Quantum free energy of a double well with a promoting mode at T = 1/2

With ħ and Boltzmann's constant 1, H = (p_x² + p_y²)/2 + V on the whole plane, and V = −2x² + 2y² + (1/4)(x² − y)² + (1/8)x⁴. Bound F = −T ln Z, where Z = tr e^(−H/T).

Bounds are rounded outwards (lower ones down, upper ones up), and the gaps between them come from the printed numbers, unless stated otherwise.

Expanded, V = (3/8)x⁴ − (1/2)x²y − 2x² + (9/4)y².

Take a Gaussian state centred at (3/2, 4/15) with covariances [1/5, 1/30; 1/30, 4/15] in position and [21/16, −1/8; −1/8, 17/16] in momentum. By Wick, ⟨x⁴⟩ = 3153/400, ⟨x²y⟩ = 113/150, ⟨x²⟩ = 49/20 and ⟨y²⟩ = 76/225, so ⟨H⟩ = 19/16 + 9459/3200 − 113/300 − 49/10 + 19/25 = −3583/9600. The covariances' product has eigenvalues (n + ½)² = (129 − 5√2)/480, (129 + 5√2)/480, and those Bose occupations give the entropy S = Σ[(n + 1)ln(n + 1) − n ln n] ≈ 0.1702. Any state has ⟨H⟩ − TS ≥ F (Gibbs–Bogoliubov), so F ≤ −0.4583.

Oscillator states |n,m⟩ of frequencies 21/8 and 17/8 about (3/2, 1/4) have ⟨H⟩ ≈ 0.081633n² + 2.5132n + 2.1213m − 0.42494, whose lowest values are −0.425, 1.696, 2.170, 3.818, 4.291, 4.928. By Peierls's inequality their Boltzmann factors sum to at most Z, so all those with n, m ≤ 17 together give F ≤ −0.4349.

From below, V = (1/12)x² + 2y² − (4/3)y − 209/72 + P with P = (1/4)(x² − y − 8/3)² + (1/8)(x² − 3)² ≥ 0. Dropping P lowers every level, and leaves a harmonic well with floor −25/8 at (0, 1/3) and ω² = 1/6, 4. The floor plus Σ T ln(2 sinh(ω/2T)), about −3.1250 − 0.0876 + 0.9908, gives F ≥ −2.2218.

Golden–Thompson, tr e^(A+B) ≤ tr e^A e^B, puts F above its classical value: Z ≤ (T/2π) ∫e^(−V/T). The first factor is 0.079577, and interval arithmetic puts the integral at most 346.752, so F ≥ −1.6588.

Jensen's inequality for paths about their centroid (Feynman–Hibbs) smears V with variance 1/(12T) = 1/6 into (3/8)x⁴ − (1/2)x²y − (13/8)x² + (9/4)y² − (1/12)y + 7/96. The same formula then bounds Z from below, with an integral of at least 50.35, so F ≤ −0.6939.

Another split, picked for its gap in a larger basis, is V = (5/4)x² + 2y² − 2y − 57/8 + P with P = (1/4)(x² − y − 4)² + (1/8)(x² − 5)². Now keep P, and let Π project on the harmonic well's states of few quanta. The levels of ΠHΠ bound F from above. Replacing P by the smaller PΠ(ΠPΠ)⁻¹ΠP (Bazley–Fox) bounds it from below, and changes only finitely many harmonic levels, so the rest sum exactly. Gaps are relative to the estimated mean energy above V's minimum, Δ ≈ 2.46.
quanta | states | F ≥ | F ≤ | gap/Δ | time
1 | 3 | −3.086 | 0.754 | 156% | <0.01 s
2 | 6 | −1.897 | −0.027 | 76% | <0.01 s
4 | 15 | −0.903 | −0.751 | 6.2% | <0.01 s
6 | 28 | −0.865 | −0.812 | 2.2% | <0.01 s
8 | 45 | −0.8490 | −0.8426 | 0.26% | 0.01 s
12 | 91 | −0.84758 | −0.84718 | 0.016% | 0.04 s
16 | 153 | −0.847470 | −0.847431 | 0.0016% | 0.08 s
22 | 276 | −0.8474609 | −0.8474601 | 3.3×10⁻⁵% | 0.2 s
With 28 states the first levels lie in [−0.53, −0.48], [−0.48, −0.41], [1.13, 1.21], [1.48, 1.56], [1.75, 1.81], [2.28, 2.45]. With the first split, 45 states would leave an unrounded gap of 21% of Δ. That split's harmonic bound beats the first row's lower bound.

These are the bounds on F over a range of temperatures, with each simple method's parameters chosen anew.
T | harmonic: F ≥ | classical: F ≥ | 276 states | Gaussian: F ≤ | Peierls: F ≤ | Hibbs: F ≤
1 | −3.067 | −1.876 | [−1.436, −1.435] | −0.668 | −0.785 | −1.406
1/2 | −2.222 | −1.659 | [−0.848, −0.847] | −0.458 | −0.434 | −0.693
1/4 | −1.952 | −1.917 | [−0.658, −0.657] | −0.446 | −0.424 | −0.056
1/8 | −1.865 | −2.224 | [−0.573, −0.572] | −0.446 | −0.425 | 1.007